Order of two Bloch levels at Z in an orthorhombic lattice with space group Pbam

A particle in the infinite continuum has H = −∇² + V, with

V = 0.6 C₁ + 0.6 C₂ − 0.2 C₃
C₁ = cos z
C₂ = cos x cos y cos 2z
C₃ = sin 2x sin y

The coordinates are the phases bᵢ·r of the cell's reciprocal basis, so ∇² = ∂x² + 1.5∂y² + 0.5∂z², with energies in units of ħ²b₁²/2m. Reciprocal vectors G = (h, j, l) have integer entries, and |G|² = h² + 1.5j² + 0.5l².

At Bloch vector k = (0, 0, 1/2), sector A is even under (x, y, z) → (−x + π, y + π, z), (x + π, −y + π, z) and (−x + π, y + π, −z). Sector B is even under (−x + π, y + π, z) and (x + π, −y + π, z), and odd under (−x + π, y + π, −z). Bound their lowest levels, E_A and E_B, and Δ = E_B − E_A.

Bounds are rounded outwards (lower ones down, upper ones up). Percentages, and bounds on Δ for this V, come from the printed numbers.

Term by term V ≥ −(0.6×1 + 0.6×1 + 0.2×1) = −1.4, and subdividing the cell proves V ≥ v = −1.21.

Sector A has symmetrized waves of kinetic energy 0.125, 1.125, 2.625, …, of which nine are needed.

function | kinetic energy t | mean square
f₁ = cos(z/2) | 0.125 | 1/2
f₂ = cos(3z/2) | 1.125 | 1/2
f₃ = cos x cos y cos(z/2) | 2.625 | 1/8
f₄ = cos(5z/2) | 3.125 | 1/2
f₅ = cos x cos y cos(3z/2) | 3.625 | 1/8
f₆ = sin 2x sin y cos(z/2) | 5.625 | 1/8
f₇ = cos x cos y cos(5z/2) | 5.625 | 1/8
f₈ = sin 2x sin y cos(3z/2) | 6.625 | 1/8
f₉ = cos x cos y cos(7z/2) | 8.625 | 1/8

C₁f₁ = (1/2) f₁ + (1/2) f₂
C₂f₁ = (1/2) f₅ + (1/2) f₇
C₃f₁ = f₆
Vf₁ = 0.3 f₁ + 0.3 f₂ + 0.3 f₅ − 0.2 f₆ + 0.3 f₇
C₁f₂ = (1/2) f₁ + (1/2) f₄
C₂f₂ = (1/2) f₃ + (1/2) f₉
C₃f₂ = f₈
Vf₂ = 0.3 f₁ + 0.3 f₃ + 0.3 f₄ − 0.2 f₈ + 0.3 f₉

So f₁ has energy θ = 0.125 + 0.3 = 0.425, and squared couplings (after normalization) w₂ = 0.3² = 0.09, w₅ = 0.3²/4 = 0.0225, w₆ = 0.2²/4 = 0.01 and w₇ = 0.3²/4 = 0.0225. Orthogonal to f₁ and f₂, H ≥ t + v ≥ 2.625 − 1.21 = 1.415. So E = 0.287 is a lower bound if the Schur complement of H − E on f₁ and f₂ is nonnegative. Each other function lowers that by at most the product of its couplings over t + v − E, which leaves 1/2 × [[a, b], [b, c]], with
a = 0.138 − 0.0225/2.128 − 0.0325/4.128 ≥ 0.1195
c = 0.838 − 0.0225/1.128 − 0.09/1.628 − 0.01/5.128 − 0.0225/7.128 ≥ 0.7576
b = 0.3
As a > 0 and ac ≥ b², E_A ≥ 0.287. From above, f₁ + u f₂ has energy (0.425 + 0.6 u + 1.125 u²)/(1 + u²), and u = −0.37 gives E_A ≤ 0.315.

Sector B starts at t = 0.125, 1.125, 2.625, …, of which nine are needed.

function | t | mean square
g₁ = sin(z/2) | 0.125 | 1/2
g₂ = sin(3z/2) | 1.125 | 1/2
g₃ = cos x cos y sin(z/2) | 2.625 | 1/8
g₄ = sin(5z/2) | 3.125 | 1/2
g₅ = cos x cos y sin(3z/2) | 3.625 | 1/8
g₆ = sin 2x sin y sin(z/2) | 5.625 | 1/8
g₇ = cos x cos y sin(5z/2) | 5.625 | 1/8
g₈ = sin 2x sin y sin(3z/2) | 6.625 | 1/8
g₉ = cos x cos y sin(7z/2) | 8.625 | 1/8

C₁g₁ = −(1/2) g₁ + (1/2) g₂
C₂g₁ = −(1/2) g₅ + (1/2) g₇
C₃g₁ = g₆
Vg₁ = −0.3 g₁ + 0.3 g₂ − 0.3 g₅ − 0.2 g₆ + 0.3 g₇
C₁g₂ = (1/2) g₁ + (1/2) g₄
C₂g₂ = −(1/2) g₃ + (1/2) g₉
C₃g₂ = g₈
Vg₂ = 0.3 g₁ − 0.3 g₃ + 0.3 g₄ − 0.2 g₈ + 0.3 g₉

Here θ = 0.125 − 0.3 = −0.175, and w₂ = 0.3² = 0.09, w₅ = 0.3²/4 = 0.0225, w₆ = 0.2²/4 = 0.01 and w₇ = 0.3²/4 = 0.0225. Keeping g₁ and g₂, with E = −0.259 below 2.625 − 1.21:
a = 0.084 − 0.0225/2.674 − 0.0325/4.674 ≥ 0.0686
c = 1.384 − 0.0225/1.674 − 0.09/2.174 − 0.01/5.674 − 0.0225/7.674 ≥ 1.3244
b = 0.3
As a > 0 and ac ≥ b², E_B ≥ −0.259. From above, g₁ + u g₂ has energy (−0.175 + 0.6 u + 1.125 u²)/(1 + u²), and u = −0.22 gives E_B ≤ −0.240.

So far −0.574 ≤ Δ ≤ −0.527, which already puts B lower. Now let P project on a sector's n functions of least kinetic energy, listed above or not. Ritz's upper bound ignores the rest. Schur's lower bound keeps the couplings to them, but lowers V to −1.21 among them. Aronszajn's lowers W = V + 1.21 ≥ 0 to WP(PWP)⁻¹PW, and also bounds the second level, which Temple's inequality needs.

sector | n | Ritz (upper) | Schur | Aronszajn | Temple | (upper − best lower)/splitting | time
A | 1 | 0.43 | −0.23 | −0.18 | −0.69 | 110% | 4 ms
A | 3 | 0.313 | 0.288 | 0.289 | 0.234 | 4.3% | 4 ms
A | 7 | 0.3028 | 0.2960 | 0.2961 | 0.2695 | 1.2% | 4 ms
A | 16 | 0.29789 | 0.29734 | 0.29735 | 0.29347 | 0.098% | 5 ms
A | 36 | 0.2974196 | 0.2974167 | 0.2974167 | 0.2973716 | 0.00053% | 7 ms
B | 1 | −0.17 | −0.45 | −0.41 | −0.55 | 43% | 4 ms
B | 3 | −0.241 | −0.259 | −0.258 | −0.287 | 3.1% | 4 ms
B | 7 | −0.2485 | −0.2563 | −0.2560 | −0.2752 | 1.4% | 4 ms
B | 16 | −0.25465 | −0.25490 | −0.25489 | −0.25601 | 0.043% | 5 ms
B | 36 | −0.2548608 | −0.2548637 | −0.2548637 | −0.2548942 | 0.00053% | 7 ms

Hence −0.5522833 ≤ Δ ≤ −0.5522775, and B is lower. Among all the levels at this k (uncertified), E_A is band 2 and E_B is band 1.

First-order perturbation theory gives Δ = −0.6. Second order gives 0.425 − 0.09/1 − 0.0225/3.5 − 0.0325/5.5 ≈ 0.3227 for A, which is provably too high, by about 4.6% of |Δ|. For B it gives −0.175 − 0.09/1 − 0.0225/3.5 − 0.0325/5.5 ≈ −0.2773, which is provably too low, by about 4.1% of |Δ|.

By Hellmann–Feynman, ⟨C⟩ is a level's slope in that term's amplitude. The means in the converged states are uncertified, and the last column is proved.

term | mean in f₁ | in state A | in g₁ | in state B | Δ without the term
C₁ | 1/2 | 0.09 | −1/2 | −0.69 | [−0.000001, 0.000001]
C₂ | 0 | −0.04 | 0 | −0.04 | [−0.553, −0.552]
C₃ | 0 | 0.02 | 0 | 0.02 | [−0.553, −0.552]